A moment hierarchy for spins 1/2 on an 18-site fragment of the triangular lattice

All 18 sites have spin s = 1/2. H = Σ J Sᵢ·Sⱼ over 36 bonds:
J = 1 on 1–2, 1–4, 1–5, 2–3, 2–5, 2–6, 3–6, 3–7, 4–5, 4–8, 4–9, 5–6, 5–9, 6–7, 6–10, 7–10, 7–11, 8–9, 8–12, 9–12, 9–13, 10–11, 10–14, 10–15, 11–15, 12–13, 12–16, 13–14, 13–16, 13–17, 14–15, 14–17, 14–18, 15–18, 16–17, 17–18
It has 262,144 states and 12 site symmetries. Enclose its ground-state energy E₀.

Bounds are rounded outwards (lower ones down, upper ones up). Gaps and percentages come from the printed bounds.

Luttinger–Tisza. As a matrix, J + diag(μ) ⪰ 0 for μ = 2 on {1,3,8,11,16,18}, 2.25 on {2,4,7,12,15,17} and 2.5 on {5,6,9,10,13,14}. Then H + ½Σ μSᵢ² is a sum of squares, and E₀ ≥ −½Σ μ s(s+1) = −½(6×2×0.75 + 6×2.25×0.75 + 6×2.5×0.75) ≥ −15.1875. With s² instead, unentangled states have ⟨H⟩ ≥ −5.0625.

Or split H into solvable pieces and their symmetry images, and add up the minima. S(A) sums the spins on the sites A:
  0.5 S₁·S(2,4) ≥ −0.5×(1/2)×(1 + 1) = −0.5; likewise S₃·S(2,7), S₈·S(4,12), S₁₁·S(7,15), S₁₆·S(12,17) and S₁₈·S(15,17)
  0.25 S(1,2,5)² ≥ 0.25×(1/2)×(3/2) = 0.1875 [12 images]
  0.25 S(2,5,6)² ≥ 0.25×(1/2)×(3/2) = 0.1875; likewise S(4,5,9)², S(6,7,10)², S(9,12,13)², S(10,14,15)² and S(13,14,17)²
  0.25 S₅·S(6,9) ≥ −0.25×(1/2)×(1 + 1) = −0.25; likewise S₆·S(5,10), S₉·S(5,13), S₁₀·S(6,14), S₁₃·S(9,14) and S₁₄·S(10,13)
Pairs in several pieces get their full J: 2×0.5 = 1 on 1–2, 1–5, 2–5; 0.5 + 2×0.25 = 1 on 5–6 (and pairs equivalent by symmetry). Subtract the squares' s(s+1) terms, 13.5×0.75 = 10.125. So E₀ ≥ −6×0.5 + 12×0.1875 + 6×0.1875 − 6×0.25 − 10.125 = −11.25. Luttinger–Tisza's optimum would make 0.5 S₁·S(2,4) ≈ −0.66, below its minimum.

Singlets on 1–5, 2–6, 3–7, 4–9, 8–12, 10–14, 11–15, 13–16, 17–18 give E₀ ≤ −9×0.75 = −6.75.

Matrix-product states of spin 0 keeping 10, 30, 100 and 126 multiplets (2 s) certify E₀ ≤ −8.7328, −8.8019, −8.8032 and −8.8032. From below, minimize ⟨H⟩ over moments that obey ⟨O†O⟩ ≥ 0 for O in a growing span of operators, and two commutator conditions that any ground state meets. Quadratics are Sᵢ·Sⱼ, Sᵢ×Sⱼ and the symmetric traceless tensors SᵢᵃSⱼᵇ. Gaps are relative to the best trial energy, −8.8032:
  the identity and the 18 spins, which is Luttinger–Tisza with the best μ (19 moments, <0.1 s): E₀ ≥ −15.1875, gap 73%
  + quadratics on the 36 bonds (168 moments, 0.1 s): E₀ ≥ −9.4912, gap 7.8%
  + quadratics on 78 pairs within distance 2 (539 moments, 0.5 s): E₀ ≥ −9.2812, gap 5.4%
  + quadratics on all 153 pairs (843 moments, 2 s): E₀ ≥ −9.1073, gap 3.5%
  + ⟨[H, Sᵢ·Sⱼ×Sₖ]⟩ = 0 (843 moments, 2 s): E₀ ≥ −9.0816, gap 3.2%
  + ⟨[O†, [H, O]]⟩ ≥ 0 (843 moments, 8 s): E₀ ≥ −9.0475, gap 2.8%
  + Sᵢ(Sⱼ·Sₖ) and Sᵢ·Sⱼ×Sₖ on connected sites (3134 moments, 24 s): E₀ ≥ −8.8655, gap 0.71%
So −0.49253 ≤ E₀/18 ≤ −0.48906. Entanglement gains at least −5.0625 + 8.8032 = 3.7407, and the enclosure's width, 0.0623, is 1.7% of that.

The quadratics gain 6.0802 in reaching −9.1073. That bound falls to −9.2377 (2% of the gain lost) without Sᵢ·Sⱼ, falls to −9.2675 (3% of the gain lost) without Sᵢ×Sⱼ and falls to −9.1385 (under 1% of the gain lost) without the tensors.

Uncertified mean ⟨Sᵢ·Sⱼ⟩ in the last relaxation (trial state in brackets), for 81 of the 153 pairs:
  distance 1: −0.399 (−0.396) on 12 pairs like 1–2, −0.134 (−0.149) on 6 pairs like 1–5, −0.082 (−0.072) on 12 pairs like 2–5, −0.381 (−0.381) on 6 pairs like 5–6
  distance 2: 0.119 (0.113) on 6 pairs like 1–3, 0.104 (0.100) on 12 pairs like 1–6, 0.173 (0.171) on 6 pairs like 2–4
  distance 3: −0.132 (−0.130) on 12 pairs like 1–7
  distance 4: 0.098 (0.098) on 6 pairs like 1–11
  distance 5: 0.049 (0.051) on 3 pairs like 1–18
The pieces' gap of 28% arises as the trial state's unrounded correlations give 0.5 S₁·S(2,4) ≈ −0.40 against −0.5, 0.25 S(1,2,5)² ≈ 0.25 against 0.1875, 0.25 S(2,5,6)² ≈ 0.30 against 0.1875 and 0.25 S₅·S(6,9) ≈ −0.19 against −0.25.

With ⟨H⟩ at most the trial energy, quadratics and commutators certify that in any ground state ⟨Sᵢ·Sⱼ⟩, averaged over the 12 pairs like 2–5, is in [−0.181, −0.026], out of [−0.75, 0.25]. Likewise S(S+1) ≤ 2.2, so the total spin is at most 1.